Casimir bounds for Cr₇Ni as a ring of 8

Sites 1…7 are Cr³⁺ (s = 3/2); site 8 is Ni²⁺ (s = 1). H = Σ J Sᵢ·Sⱼ over 8 bonds (model values, cm⁻¹):
J = 14 on 1–8, 7–8
J = 12 on 1–2, 2–3, 3–4, 4–5, 5–6, 6–7
Bound E₀, the lowest of its 49,152 energies, by splitting H into solvable pieces.

Bounds are rounded outwards (lower ones down, upper ones up). Gaps, the slack and its shares come from the printed numbers.

If H is a sum of pieces, E₀ is at least the sum of their lowest eigenvalues. S(A) sums the spins on the sites A, so S(A)² = Σ s(s+1) + 2Σ Sᵢ·Sⱼ. Two such spins of sizes a and b, coupled to c (written a ⊗ b → c), have S(A)·S(B) = [c(c+1) − a(a+1) − b(b+1)]/2. Images are under (1 7)(2 6)(3 5).

Minimizing each bond, E₀ ≥ −6×12×(3/2)×(3/2 + 1) − 2×14×1×(3/2 + 1) = −340. That would need S₂·S(1,3) = −2×3.75 = −7.5, below its minimum −6.

A star is a site with some of its neighbours. A linear program shares the couplings among stars:
  12 S₂·S(1,3) ≥ −12×(3/2)×(3 + 1) = −72; likewise S₆·S(5,7)
  12 S₄·S(3,5) ≥ −12×(3/2)×(3 + 1) = −72
  14 S₈·S(1,7) ≥ −14×1×(3 + 1) = −56
So E₀ ≥ −2×72 − 72 − 56 = −272.

Any state's mean energy bounds E₀ from above. A collinear state with 2, 4, 6, 8 down satisfies every bond and gives −6×27 − 2×21 = −204. In a coupled state Sᵢ acts as gᵢS(A) (projection theorem), with g = 1 at first. Joining A to B adds the energy K times the product S(A)·S(B), where K = Σ J gᵢgⱼ over the bonds between them:
  Align S(1,3) to 3: g = 1/2.
  Align S(6,8) to 5/2: g = 2/5 for s = 1 and 3/5 for s = 3/2.
  S(1,3) with S₂, 3 ⊗ 3/2 → 3/2: product (3.75 − 12 − 3.75)/2 = −6, K = 2×12×(1/2) = 12, energy −72; g scales by (12 − 6)/3.75 = 8/5 and −3/5.
  S(1,2,3) with S₅, 3/2 ⊗ 3/2 → 3: product (12 − 3.75 − 3.75)/2 = 2.25, K = 0, energy 0; g scales by 1/2 and 1/2.
  S(1,2,3,5) with S₄, 3 ⊗ 3/2 → 3/2: product (3.75 − 12 − 3.75)/2 = −6, K = 12×(2/5) + 12×(1/2) = 10.8, energy −64.8; g scales by (12 − 6)/3.75 = 8/5 and −3/5.
  S(1…5) with S₇, 3/2 ⊗ 3/2 → 3: product (12 − 3.75 − 3.75)/2 = 2.25, K = 0, energy 0; g scales by 1/2 and 1/2.
  S(1…5,7) with S(6,8), 3 ⊗ 5/2 → 1/2: product (0.75 − 12 − 8.75)/2 = −10, K = 14×(8/25)×(2/5) + 12×(2/5)×(3/5) + 12×(1/2)×(3/5) + 14×(2/5)×(1/2) = 11.072, energy −110.72.
So E₀ ≤ −72 − 64.8 − 110.72 = −247.52, with S = 1/2.

method | certified E₀ | relative gap to −260.64
8 bonds | ≥ −340.00 | 30%
+ 8 stars | ≥ −272.00 | 4.4%
+ mixtures of S(A)², S(B)², S(A)·S(B) (0.3 s) | ≥ −272.00 | 4.4%
SDP, ⟨O†O⟩ ≥ 0 for O linear in the spins (16 moments, <0.1 s) | ≥ −346.69 | 33%
SDP, O quadratic (230 moments, 0.4 s) | ≥ −262.38 | 0.67%
collinear | ≤ −204.00 | 22%
coupled | ≤ −247.52 | 5.0%
diagonalization (blocks ≤ 1190, 3 s) | −260.65 to −260.64 | 0

Uncertified ⟨Sᵢ·Sⱼ⟩, averaged over images, in the ground state (coupled state in brackets): −2.95 (−3.00) on 1–2, −1.92 (−1.64) on 1–8, −2.82 (−2.70) on 2–3, −2.86 (−2.70) on 3–4. The last split's slack, −260.64 + 272 = 11.36, divides among its pieces by how far their means in that state (from unrounded correlations) exceed their minima:
piece | mean | minimum | share with images
12 S₂·S(1,3) | −69.2 | −72 | 49%
12 S₄·S(3,5) | −68.6 | −72 | 30%
14 S₈·S(1,7) | −53.64 | −56 | 21%

Diagonalization finds S = 1/2 for the ground state. It puts other total spins, led by 3/2, above −250.45, so at least 10.19 cm⁻¹ higher.